Is there a complete gap above band 4 of a simple cubic lattice with space group P4₁32?

An atom in the infinite continuum has H = −∇² + V with

V = −2.5 (sin 2x sin y − sin 2x cos z + cyclic).

Lengths are in units of a/2π and energies of (2πħ/a)²/2m, for a cube of side a. Reciprocal vectors G = (h, j, l) have integer entries, and |G|² = h² + j² + l². Bound Δ = min E₅(k) − max E₄(k), over the whole Brillouin zone of the primitive cell. “+ cyclic” adds the two images, under x → y → z → x, of all the terms before it in its sum.

Bounds are rounded outwards (lower ones down, upper ones up), and squared distances are rounded up. Percentages and bounds on Δ come from the printed numbers, unless marked “before rounding” or “by slope”.

Term by term V ≥ −(2.5×6) = −15, and subdividing the cell proves V ≥ v = −10.7. Treated as separate oscillators (uncertified), the wells give Δ ≈ 3.2.

well at (in units of π) | per primitive cell | V | curvatures κ | quanta √(2κ) | lowest level
(1/4, 3/4, 5/4) | 4 | −10.6 | 17.7, 17.7, 17.7 | 5.95, 5.95, 5.95 | −1.7
(1/4, 1/4, 3/4) | 12 | −3.5 | 3.54, 3.54, 10.6 | 2.66, 2.66, 4.60 | 1.5

Symmetry and time reversal leave 1/48 of the zone, a tetrahedron with corners Γ = (0, 0, 0), X = (1/2, 0, 0), M = (1/2, 1/2, 0) and R = (1/2, 1/2, 1/2), where |k|² ≤ 3/4. Plane waves up to a cutoff give upper bounds. On the rest H(k) ≥ d(G) = (|G| − |k|max)² − 10.7. If every d exceeds −0.1, subtracting Σ V|G⟩⟨G|V/(d + 0.1) over them (Schur) gives a lower matrix, whose levels below −0.1 are lower bounds at every k. Where a coarse search puts the edges, the two matrices give:

G² up to | waves | least d | E₄ at R | E₅ at M
3 | 27 | (√4 − 0.866)² − 10.7 ≈ −9.4 | ≤ −0.04, no lower bound | ≤ 0.27, no lower bound
6 | 81 | (√8 − 0.866)² − 10.7 ≈ −6.8 | ≤ −1.47, no lower bound | ≤ 0.00, no lower bound
10 | 147 | (√11 − 0.866)² − 10.7 ≈ −4.7 | ≤ −2.13, no lower bound | ≤ −0.22, no lower bound
16 | 257 | (√17 − 0.866)² − 10.7 ≈ −0.09 | [−793.00, −2.57] | [−793.24, −0.29]
22 | 461 | (√24 − 0.866)² − 10.7 ≈ 5.6 | [−2.859, −2.770] | [−0.332, −0.309]

With 461 waves, the symmetry points and corners show that Δ ≤ −0.3 + 2.86 = 2.56:

k | levels for V = 0 | lower bands, roughly | E₄ | E₅
Γ | 0, 1 (×6) | −2.8, −2.8, −2.8 | [−2.86, −2.78] | [−0.22, −0.20]
X | 1/4 (×2), 5/4 (×8) | −2.8, −2.8, −2.8 | [−2.87, −2.76] | [−0.30, −0.27]
M | 1/2 (×4), 3/2 (×8) | −2.8, −2.8, −2.8 | [−2.86, −2.76] | [−0.34, −0.30]
R | 3/4 (×8) | −2.8, −2.8, −2.8 | [−2.86, −2.77] | [−0.25, −0.21]

In between, use that H(k) − |k|² is affine in k. Cut the domain into eight cells and freeze the four lowest states of each centre. Their top Ritz value is at least E₄ and convex in k, so the corners prove E₄ ≤ −2.71:

corners (worst 6 cells) | top Ritz value there
(1/4, 0, 0), X, (1/4, 1/4, 0), (1/4, 1/4, 1/4) | −2.74, −2.71, −2.74, −2.71
(1/4, 1/4, 0), (1/2, 1/4, 0), M, (1/4, 1/4, 1/4) | −2.74, −2.74, −2.71, −2.71
(1/4, 1/4, 0), X, (1/2, 1/4, 0), (1/4, 1/4, 1/4) | −2.74, −2.71, −2.74, −2.71
(1/4, 1/4, 1/4), (1/2, 1/4, 0), M, (1/2, 1/4, 1/4) | −2.71, −2.74, −2.71, −2.74
(1/4, 1/4, 1/4), (1/2, 1/4, 1/4), (1/2, 1/2, 1/4), R | −2.71, −2.74, −2.74, −2.71
(1/4, 1/4, 1/4), (1/2, 1/4, 1/4), M, (1/2, 1/2, 1/4) | −2.71, −2.74, −2.71, −2.74

For E₅, cut the domain afresh, and in each cell add to the lower matrix a large multiple of the projector on the centre's four lowest states. That has rank four, so the least eigenvalue μ is still at most E₅. For any point c, μ − |k − c|² is concave in k, so its least value at the corners bounds the whole cell. With rounded entries this gives E₅ ≥ −0.39:

corners (worst 6 cells) | μ there | c | squared distance to c | least difference
(1/4, 1/4, 1/4), (1/2, 1/4, 0), M, (1/2, 1/4, 1/4) | −0.32, −0.32, −0.35, −0.32 | (0.4, 0.4, 0.11) | 0.07, 0.05, 0.04, 0.06 | −0.39
(1/4, 1/4, 1/4), (1/2, 1/4, 1/4), M, (1/2, 1/2, 1/4) | −0.33, −0.32, −0.34, −0.32 | (0.38, 0.38, 0.12) | 0.06, 0.05, 0.05, 0.05 | −0.39
(1/4, 1/4, 0), (1/2, 1/4, 0), M, (3/8, 3/8, 1/8) | −0.31, −0.32, −0.35, −0.33 | (0.42, 0.42, 0) | 0.06, 0.04, 0.02, 0.02 | −0.37
(1/4, 1/4, 0), X, (1/2, 1/4, 0), (1/4, 1/4, 1/4) | −0.31, −0.30, −0.32, −0.32 | (0.37, 0.17, 0.13) | 0.04, 0.07, 0.05, 0.04 | −0.37
(1/4, 1/4, 1/4), (1/2, 1/4, 1/4), (1/2, 1/2, 1/4), R | −0.33, −0.32, −0.32, −0.27 | (0.36, 0.36, 0.28) | 0.03, 0.04, 0.05, 0.09 | −0.37
(1/4, 1/4, 1/4), X, (1/2, 1/4, 0), (1/2, 1/4, 1/4) | −0.32, −0.30, −0.32, −0.32 | (0.38, 0.17, 0.12) | 0.05, 0.06, 0.04, 0.04 | −0.37

Conversely, E₄ ≥ −2.859 at R and E₅ ≤ −0.309 at M, so Δ ≤ 2.550. The slack is the distance to that, as a share of its size. Now bisect the worst cell repeatedly, each half keeping its parent's bound if that is better. Here the corner values and distances aren't rounded. For comparison, the last column uses only that √(E + 10.7) has slope at most 1 in k, with at least as many cells.

cells | max E₄ ≤ | min E₅ ≥ | Δ ≥ | slack | time | Δ ≥, by slope
1 + 1 | −2.54 | −0.47 | 2.07 | 19% | 0.97 s | −3.20
8 + 8 | −2.71 | −0.38 | 2.33 | 8.6% | 8.5 s | −0.38
40 + 8 | −2.74 | −0.38 | 2.36 | 7.5% | 14 s | 0.72

So 2.36 ≤ Δ ≤ 2.550, and the gap is complete. Before rounding, the cutoff's uncertainty in the two levels behind the upper bound makes up 62% of this interval. The cells that could still hold the edges are too spread out to locate them. The oscillator estimate is about 1.3 to 1.4 times the gap.

The same proof at other depths gives:

V scaled by | max E₄ | min E₅ | Δ
0.25 | [0.82, 0.83] | [0.62, 0.63] | [−0.21, −0.19]
0.5 | [−0.14, −0.08] | [0.39, 0.42] | [0.47, 0.56]
0.75 | [−1.37, −1.33] | [0.07, 0.09] | [1.40, 1.46]
1 | [−2.859, −2.74] | [−0.38, −0.309] | [2.36, 2.550]

The gap opens between 0.25 and 0.5 times this depth.